Bound states of a waveguide junction with three leads

· · · ↑ · · · ·
· ← A B · · · ·
· · C · · · · ·
· · D E F G H ·
· I J · · K L ·
← M · · N O P Q

The lettered columns are 2, 2, 3, 2, 2, 3 and 3 wide, and the rows, from the top, 3, 3, 2, 3 and 2 high. Each arrow continues its row or column to infinity. With hard walls, bound the eigenvalues λₙ of −∇² below the continuum.

Bounds are rounded outwards (lower ones down, upper ones up). Gaps and binding energies come from the printed numbers.

The leads are 2 and 3 wide, so the continuum's edge is π²/9 = 1.096623. Hersch's method gives each shared border its own number p, and adds p∫ψ² over that border to the energy on one side and −p∫ψ² on the other, which changes nothing in total. Each piece then separates into intervals with these Robin coefficients at their ends (∞ at walls), and λ₁ is at least the lowest piece's level. The table gives each interval's two coefficients and its ground state, with rounded constants and coordinates measured within the piece, and adds up the exact levels, each rounded down.

piece | x ends: ground state | y ends: ground state | level ≥
A | (0.73, 0.37): cos(0.668x − 0.83) | (−0.2, ∞): sin(0.351(3−y)) | 0.446 + 0.123 = 0.569
B | (−0.37, ∞): sinh(0.194(3−x)) | (∞, 0.73): sin(0.775y) | −0.038 + 0.601 = 0.563
C | (∞, ∞): sin(πx/2) | (−1.37, 0.2): cosh(1.37(3−y) + 0.15) | 2.467 − 1.879 = 0.588
D | (∞, −0.61): sinh(0.415x) | (0.73, 1.37): sin(0.858(2−y) + 0.56) | −0.173 + 0.736 = 0.563
E | (0.61, −1.37): cosh(1.37x + 0.48) | (∞, ∞): sin(πy/2) | −1.878 + 2.467 = 0.589
F | (1.37, −1.38): cosh(1.38x + 2.8) | (∞, ∞): sin(πy/2) | −1.905 + 2.467 = 0.562
G | (1.38, −0.15): sin(0.467x + 0.33) | (−0.24, ∞): sin(0.593(2−y)) | 0.217 + 0.351 = 0.568
H | (0.15, ∞): sin(0.605(3−x)) | (−0.36, ∞): sin(0.446(2−y)) | 0.365 + 0.198 = 0.563
I | (∞, −0.56): sinh(0.304x) | (0.99, ∞): sin(0.817(3−y)) | −0.093 + 0.667 = 0.574
J | (0.56, ∞): sin(1.03(2−x)) | (∞, −0.73): sinh(0.710y) | 1.068 − 0.504 = 0.564
K | (∞, −0.18): sin(0.650x) | (0.23, 0.24): cos(0.374y − 0.55) | 0.423 + 0.139 = 0.562
L | (0.18, ∞): sin(0.618(3−x)) | (0.28, 0.36): cos(0.427y − 0.58) | 0.382 + 0.182 = 0.564
M | (1.38, ∞): sin(1.21(2−x)) | (∞, −0.99): sinh(0.946y) | 1.465 − 0.895 = 0.570
N | (∞, −1.39): sinh(1.38x) | (∞, ∞): sin(πy/2) | −1.902 + 2.467 = 0.565
O | (1.39, −0.17): sin(0.448x + 0.31) | (∞, −0.23): sin(0.603y) | 0.200 + 0.363 = 0.563
P | (0.17, 1.38): sin(0.512(3−x) + 0.36) | (∞, −0.28): sin(0.550y) | 0.262 + 0.302 = 0.564
Q | (−1.38, ∞): sinh(1.38(3−x)) | (∞, ∞): sin(πy/2) | −1.903 + 2.467 = 0.564

The lead at M, with p = −1.38, has π²/4 − 1.38² ≥ 0.563 and the leads at A and B, with p = −0.73, have π²/9 − 0.73² ≥ 0.563. So λ₁ ≥ 0.562.

Cutting off a lead 1.5 widths down with a Robin wall of coefficient κ leaves a tail that costs at least its threshold minus κ². So λₙ is at least the smaller of that and the cut region's n-th level, which finite elements bound by Lehmann–Goerisch. The same functions, with tails that decay at the rate κ, give upper bounds. Binding is the edge minus the upper bound.

n | widest lead's κ | lower | upper | binding/edge | gap/binding
1 | 0.7203 | 0.577621 | 0.577624 | 47.3% | 0.00058%
2 | 0.3664 | 0.962291 | 0.962324 | 12.2% | 0.025%

Neumann cuts at the arrows' tails (Robin ones in narrower leads) leave level 3 at or above 1.141, so exactly two levels lie below the edge. The maps give the trial probabilities in percent (uncertified), with the sign of ψ, or ± where both signs matter.

n = 1, with under 1% in the leads:
 · <1 <1  ·  ·  ·  ·
 · <1  ·  ·  ·  ·  ·
 · <1 <1 <1  4  9  ·
<1 <1  ·  · 23 49  ·
<1  ·  · <1  5 10 <1

n = 2, with 28% in the leads:
  · +31 +40   ·   ·   ·   ·
  ·  +1   ·   ·   ·   ·   ·
  ·  <1  <1  <1  <1  <1   ·
 <1  <1   ·   ·  <1  <1   ·
 <1   ·   ·  <1  <1  <1  <1